Three-index conditions on a few orbitals: acetyl fluoride (C₂H₃FO), (8e, 8o)

The model geometry is Cs, with these bond lengths in Å: C1–C2 1.48; C2–F 1.37; C2–O 1.18; C1–H1, C1–H2 1.09; C1–H3 1.09. Angles: F–C2–C1 110°, O–C2–C1 131°, H3–C1–C2 110°, H1–C1–C2 109°. Dihedrals: H1–C1–C2–F 59°, H3–C1–C2–F 180°, O–C2–C1–H3 0°. H is the Coulomb Hamiltonian of 8 electrons in the 8 natural orbitals of a ¹A′ CASSCF/cc-pVDZ solution, with 12 inner orbitals (10 a′, 2 a″) kept full. This finite model is defined by its integrals in double precision, and its lower bounds say nothing about the continuum.

Orbitals (Cs labels; main atomic weights):
1 (a′): σ(C1–C2, C2–O); C1 2p 28%, C2 2s 25%, C2 2p 13%
2 (a′): σ(C1–H3); C1 2p 38%, H3 1s 32%
3 (a′): σ(C1–C2, C2–O); O 2p 38%, C2 2p 34%
4 (a″): π(C2–O); O 2p 66%, C2 2p 32%
5 (a″): π*(C2–O); C2 2p 58%, O 2p 32%
6 (a′): σ*(C1–C2, C2–O); C2 2s 43%, O 2p 17%, C1 2p 10%
7 (a′): σ*(C1–H3); H3 1s 52%, C1 2p 26%
8 (a′): σ*(C1–C2, C2–O); C2 2p 39%, C1 2p 30%

The determinant Φ with occupations |22220000⟩ lies at −251.8122 hartree. E is H's lowest singlet eigenvalue, in millihartree (mEh) from there, and −E will be called the correlation energy. On which orbitals must T1 and T2′ be imposed to mend the DQG lower bound?

Energy bounds are rounded outwards (lower ones down, upper ones up). The gaps and percentages that follow come from the printed numbers.

⟨H⟩ is linear in the one- and two-electron density matrices (the moments), so its minimum under conditions that every state obeys is a lower bound, here certified in interval arithmetic. The minimizing moments are called the optimum. With annihilators a, occupations n = a†a and their total N, ⟨B†B⟩ ≥ 0 for any linear combination B of monomials aa (D), a†a† (Q) or a†a (G). For aaa (T1) or a†aa (T2), the three-electron terms cancel in ⟨B†B + BB†⟩ ≥ 0. T2′ is ⟨B†B + CC†⟩ ≥ 0, where C is of type a†aa and B adds single annihilators to it. The moments are spin-invariant, and obey the sum rules ⟨X(N − 8)⟩ = ⟨XS_z⟩ = 0 for X = 1 or a†a.

Full CI (924 ¹A′ functions) gives a state Ψ with the leading weights |22220000⟩ 0.947, |22202000⟩ 0.021, |22111100⟩ 0.0048, |20220020⟩ 0.0042, |21211100⟩ 0.0023, |22111001⟩ 0.0021 and occupations 1.985, 1.981, 1.980, 1.945, 0.055, 0.021, 0.018, 0.014. Ψ proves E ≤ −105.214 and is numerically exact, so a lower bound's gap to that is its own slack. DQG gives E ≥ −112.83 in 0.4 s, a gap of 7.616 mEh, or 7.2% of the correlation energy.

Restricted to k orbitals, T1 and T2′ are matrices with one row for each operator, or k(2k² − k + 1) spin-adapted rows. The DQG optimum, with (uncertified) occupations 1.982, 1.980, 1.979, 1.939, 0.061, 0.023, 0.019, 0.017, violates them by over 10⁻⁵ on 1 of the 28 pairs, 19 of the 56 triples and 60 of the 70 quadruples of orbitals. An eigenvalue is the least value of a condition's mean square over B with coefficients of norm 1. Each line below adds the conditions on one of the most violated sets to DQG, or on all sets of a size at once, as separate matrices.
orbitals | rows | lowest eigenvalue | E ≥ | DQG gap closed
{4,5} | 14 | −0.00006 | −112.83 | 0%
{6,7,8} | 48 | −0.0011 | −112.81 | 0.3%
{1,4,5} | 48 | −0.00094 | −112.76 | 0.9%
{3,6,8} | 48 | −0.00092 | −112.80 | 0.4%
{3,4,5,6} | 116 | −0.0021 | −112.72 | 1.4%
{1,3,6,8} | 116 | −0.0020 | −112.55 | 3.7%
{1,2,4,5} | 116 | −0.0017 | −112.52 | 4.1%
{3,4,5,8} | 116 | −0.0017 | −112.71 | 1.6%
all pairs | 392 | – | −112.83 | 0%
all triples | 2688 | – | −112.71 | 1.6%
all quadruples | 8120 | – | −111.78 | 14%

Now grow the best of those quadruples, 1 [σ(C1–C2, C2–O)], 2 [σ(C1–H3)], 4 [π(C2–O)] and 5 [π*(C2–O)], by adding each time the orbital that exposes the lowest eigenvalue. The DQG optimum violates T1 on the set. For B = a₅↑a₄↑a₁↑ (braces are anticommutators), {B†, B} = n₁↑n₄↑n₅↑ + (1−n₁↑)(1−n₄↑)(1−n₅↑) = 1 − n₁↑ − n₄↑ − n₅↑ + n₁↑n₄↑ + n₁↑n₅↑ + n₄↑n₅↑ has the mean 0.0005 in Ψ, but −0.0009 in that optimum.
The DQG optimum violates T2′ on the set. Take B₁ = a†₄↓a₂↑a₁↑, B₂ = a†₂↓a₄↑a₁↑ and B₃ = a†₁↓a₄↑a₁↑.
rounded mean of | Ψ | DQG
{B₁†, B₁} = n₁↑n₂↑(1−n₄↓) + (1−n₁↑)(1−n₂↑)n₄↓ = n₄↓ + n₁↑n₂↑ − n₁↑n₄↓ − n₂↑n₄↓ | 0.02507 | 0.02548
{B₂†, B₂} = n₁↑(1−n₂↓)n₄↑ + (1−n₁↑)n₂↓(1−n₄↑) | 0.00687 | 0.00590
{B₃†, B₃} = n₁↑(1−n₁↓)n₄↑ + (1−n₁↑)n₁↓(1−n₄↑) | 0.00336 | 0.00180
{B₁†, B₂} = −[n₁↑ + (1−n₁↑)]a†₂↑a†₂↓a₄↓a₄↑ = −a†₂↑a†₂↓a₄↓a₄↑ | −0.00108 | −0.00080
{B₁†, B₃} = [n₁↑ + (1−n₁↑)]a†₁↓a†₂↑a₄↓a₄↑ = a†₁↓a†₂↑a₄↓a₄↑ | 0.00144 | 0.00336
{B₂†, B₃} = −[n₁↑n₄↑ − (1−n₁↑)(1−n₄↑)]a†₁↓a₂↓ = (1 − n₁↑ − n₄↑)a†₁↓a₂↓ | 0.00107 | 0.00295
For B = B₁ + 3B₂ − 6B₃, the last column gives ⟨B†B + BB†⟩ = 0.02548 + 9×0.00590 + 36×0.00180 − 6×0.00080 − 12×0.00336 − 36×0.00295 = −0.00794, against 0.14558 in Ψ. With 116 rows on {1,2,4,5} (0.4 s), E ≥ −112.52: 4.1% of the DQG gap is closed.

Adding orbital 3, 6, 7 or 8 would expose an eigenvalue of −0.0012, −0.0022, −0.0011 or −0.0010, so 6 [σ*(C1–C2, C2–O)] is next. The previous optimum violates T1 on the enlarged set. Take B₁ = a₆↑a₅↑a₄↑ and B₂ = a₅↑a₄↑a₁↑.
rounded mean of | Ψ | optimum
{B₁†, B₁} = n₄↑n₅↑n₆↑ + (1−n₄↑)(1−n₅↑)(1−n₆↑) = 1 − n₄↑ − n₅↑ − n₆↑ + n₄↑n₅↑ + n₄↑n₆↑ + n₅↑n₆↑ | 0.00015 | 0.00025
{B₂†, B₂} = n₁↑n₄↑n₅↑ + (1−n₁↑)(1−n₄↑)(1−n₅↑) | 0.00050 | 0.00017
{B₁†, B₂} = [n₄↑n₅↑ − (1−n₄↑)(1−n₅↑)]a†₆↑a₁↑ = −(1 − n₄↑ − n₅↑)a†₆↑a₁↑ | −0.00001 | 0.00032
In the last column the cross term's size exceeds the Cauchy–Schwarz limit √(0.00025×0.00017) = 0.00021. For B = B₁ − B₂, ⟨B†B + BB†⟩ = 0.00025 + 0.00017 − 2×0.00032 = −0.00022, against 0.00067 in Ψ.
The previous optimum violates T2′ on the enlarged set. Take B₁ = a†₁↓a₆↑a₅↑, B₂ = a†₆↓a₅↑a₁↑, B₃ = a†₆↓a₅↑a₂↑ and B₄ = a†₅↓a₅↑a₄↑.
rounded mean of | Ψ | optimum
{B₁†, B₁} = (1−n₁↓)n₅↑n₆↑ + n₁↓(1−n₅↑)(1−n₆↑) = n₁↓ − n₁↓n₅↑ − n₁↓n₆↑ + n₅↑n₆↑ | 0.9593 | 0.9600
{B₂†, B₂} = n₁↑n₅↑(1−n₆↓) + (1−n₁↑)(1−n₅↑)n₆↓ | 0.0250 | 0.0246
{B₃†, B₃} = n₂↑n₅↑(1−n₆↓) + (1−n₂↑)(1−n₅↑)n₆↓ | 0.0243 | 0.0246
{B₄†, B₄} = n₄↑n₅↑(1−n₅↓) + (1−n₄↑)(1−n₅↑)n₅↓ | 0.0014 | 0.0023
{B₁†, B₂} = [n₅↑ + (1−n₅↑)]a†₆↑a†₆↓a₁↓a₁↑ = a†₆↑a†₆↓a₁↓a₁↑ | −0.0265 | −0.0331
{B₁†, B₃} = −[n₅↑ + (1−n₅↑)]a†₆↑a†₆↓a₂↑a₁↓ = −a†₆↑a†₆↓a₂↑a₁↓ | 0.0147 | 0.0124
{B₁†, B₄} = [n₅↑ + (1−n₅↑)]a†₅↓a†₆↑a₄↑a₁↓ = a†₅↓a†₆↑a₄↑a₁↓ | 0.0179 | 0.0338
{B₂†, B₃} = [n₅↑(1−n₆↓) − (1−n₅↑)n₆↓]a†₁↑a₂↑ = (n₅↑ − n₆↓)a†₁↑a₂↑ | −0.0006 | 0.0002
{B₂†, B₄} = −[n₅↑ + (1−n₅↑)]a†₁↑a†₅↓a₆↓a₄↑ = −a†₁↑a†₅↓a₆↓a₄↑ | −0.0036 | −0.0064
{B₃†, B₄} = −[n₅↑ + (1−n₅↑)]a†₂↑a†₅↓a₆↓a₄↑ = −a†₂↑a†₅↓a₆↓a₄↑ | 0.0026 | 0.0039
For B = B₁ − 6B₂ + 4B₃ − 26B₄, the last column gives ⟨B†B + BB†⟩ = 0.9600 + 36×0.0246 + 16×0.0246 + 676×0.0023 + 12×0.0331 + 8×0.0124 − 52×0.0338 − 48×0.0002 − 312×0.0064 − 208×0.0039 = −0.2848, against 1.0641 in Ψ. With 230 rows on {1,2,4,5,6} (0.6 s), E ≥ −112.15: 8.9% of the DQG gap is closed.

Adding orbital 3, 7 or 8 would expose an eigenvalue of −0.0041, −0.0030 or −0.0032, so 3 [σ(C1–C2, C2–O)] is next. The previous optimum violates T1 on the enlarged set. Take B₁ = a₆↑a₂↑a₁↑, B₂ = a₆↑a₃↑a₁↑ and B₃ = a₅↑a₄↑a₁↑.
rounded mean of | Ψ | optimum
{B₁†, B₁} = n₁↑n₂↑n₆↑ + (1−n₁↑)(1−n₂↑)(1−n₆↑) = 1 − n₁↑ − n₂↑ − n₆↑ + n₁↑n₂↑ + n₁↑n₆↑ + n₂↑n₆↑ | 0.00556 | 0.00489
{B₂†, B₂} = n₁↑n₃↑n₆↑ + (1−n₁↑)(1−n₃↑)(1−n₆↑) | 0.00278 | 0.00265
{B₃†, B₃} = n₁↑n₄↑n₅↑ + (1−n₁↑)(1−n₄↑)(1−n₅↑) | 0.00050 | 0.00021
{B₁†, B₂} = [n₁↑n₆↑ − (1−n₁↑)(1−n₆↑)]a†₂↑a₃↑ = −(1 − n₁↑ − n₆↑)a†₂↑a₃↑ | −0.00235 | −0.00213
{B₁†, B₃} = [n₁↑ + (1−n₁↑)]a†₂↑a†₆↑a₅↑a₄↑ = a†₂↑a†₆↑a₅↑a₄↑ | −0.00045 | −0.00078
{B₂†, B₃} = [n₁↑ + (1−n₁↑)]a†₃↑a†₆↑a₅↑a₄↑ = a†₃↑a†₆↑a₅↑a₄↑ | −0.00025 | −0.00040
For B = B₁ + B₂ + 3B₃, the last column gives ⟨B†B + BB†⟩ = 0.00489 + 0.00265 + 9×0.00021 − 2×0.00213 − 6×0.00078 − 6×0.00040 = −0.00191, against 0.00394 in Ψ.
The previous optimum violates T2′ on the enlarged set. Take B₁ = a†₆↓a₅↑a₁↑, B₂ = a†₁↓a₄↑a₃↑, B₃ = a†₃↓a₄↑a₁↑ and B₄ = a†₁↓a₄↑a₁↑, with {B₁†, B₂} = 0.
rounded mean of | Ψ | optimum
{B₁†, B₁} = n₁↑n₅↑(1−n₆↓) + (1−n₁↑)(1−n₅↑)n₆↓ = n₆↓ + n₁↑n₅↑ − n₁↑n₆↓ − n₅↑n₆↓ | 0.025050 | 0.025430
{B₂†, B₂} = (1−n₁↓)n₃↑n₄↑ + n₁↓(1−n₃↑)(1−n₄↑) | 0.006042 | 0.006061
{B₃†, B₃} = n₁↑(1−n₃↓)n₄↑ + (1−n₁↑)n₃↓(1−n₄↑) | 0.005923 | 0.004786
{B₄†, B₄} = n₁↑(1−n₁↓)n₄↑ + (1−n₁↑)n₁↓(1−n₄↑) | 0.003362 | 0.001785
{B₁†, B₃} = [n₁↑ + (1−n₁↑)]a†₃↓a†₅↑a₆↓a₄↑ = a†₃↓a†₅↑a₆↓a₄↑ | −0.006033 | −0.006907
{B₁†, B₄} = [n₁↑ + (1−n₁↑)]a†₁↓a†₅↑a₆↓a₄↑ = a†₁↓a†₅↑a₆↓a₄↑ | 0.001910 | 0.000389
{B₂†, B₃} = −[n₄↑ + (1−n₄↑)]a†₃↑a†₃↓a₁↓a₁↑ = −a†₃↑a†₃↓a₁↓a₁↑ | −0.002110 | −0.002830
{B₂†, B₄} = [(1−n₁↓)n₄↑ − n₁↓(1−n₄↑)]a†₃↑a₁↑ = −(n₁↓ − n₄↑)a†₃↑a₁↑ | −0.001669 | −0.000786
{B₃†, B₄} = −[n₁↑n₄↑ − (1−n₁↑)(1−n₄↑)]a†₁↓a₃↓ = (1 − n₁↑ − n₄↑)a†₁↓a₃↓ | −0.000426 | −0.001416
For B = 2B₁ + 4B₂ + 7B₃ + 7B₄, the last column gives ⟨B†B + BB†⟩ = 4×0.025430 + 16×0.006061 + 49×0.004786 + 49×0.001785 − 28×0.006907 + 28×0.000389 − 56×0.002830 − 56×0.000786 − 98×0.001416 = −0.003093, against 0.283021 in Ψ. With 402 rows on {1,2,3,4,5,6} (1 s), E ≥ −111.09: 23% of the DQG gap is closed.

Adding orbital 7 or 8 would expose an eigenvalue of −0.0034 or −0.0035, so 8 [σ*(C1–C2, C2–O)] is next. With 644 rows on {1,2,3,4,5,6,8} (3.8 s), E ≥ −107.91: 65% of the DQG gap is closed.

Orbital 7 [σ*(C1–H3)] comes last. With 968 rows on {1,2,3,4,5,6,7,8} (9.9 s), E ≥ −105.425: 97% of the DQG gap is closed, and 0.211 mEh (0.20% of the correlation energy) is left.

Leaving one orbital out loses part of the full gain, from DQG to T1 and T2′ on all orbitals:
orbital | occupation in Ψ | E ≥ | share of the full gain lost
1 [σ(C1–C2, C2–O)] | 1.985 | −110.54 | 69%
2 [σ(C1–H3)] | 1.981 | −109.98 | 62%
3 [σ(C1–C2, C2–O)] | 1.980 | −110.10 | 63%
4 [π(C2–O)] | 1.945 | −108.49 | 41%
5 [π*(C2–O)] | 0.055 | −108.45 | 41%
6 [σ*(C1–C2, C2–O)] | 0.021 | −110.26 | 65%
7 [σ*(C1–H3)] | 0.018 | −107.91 | 34%
8 [σ*(C1–C2, C2–O)] | 0.014 | −110.06 | 63%

So 7 of the 8 orbitals, with 67% of the rows, bring 66% of what all 8 gain.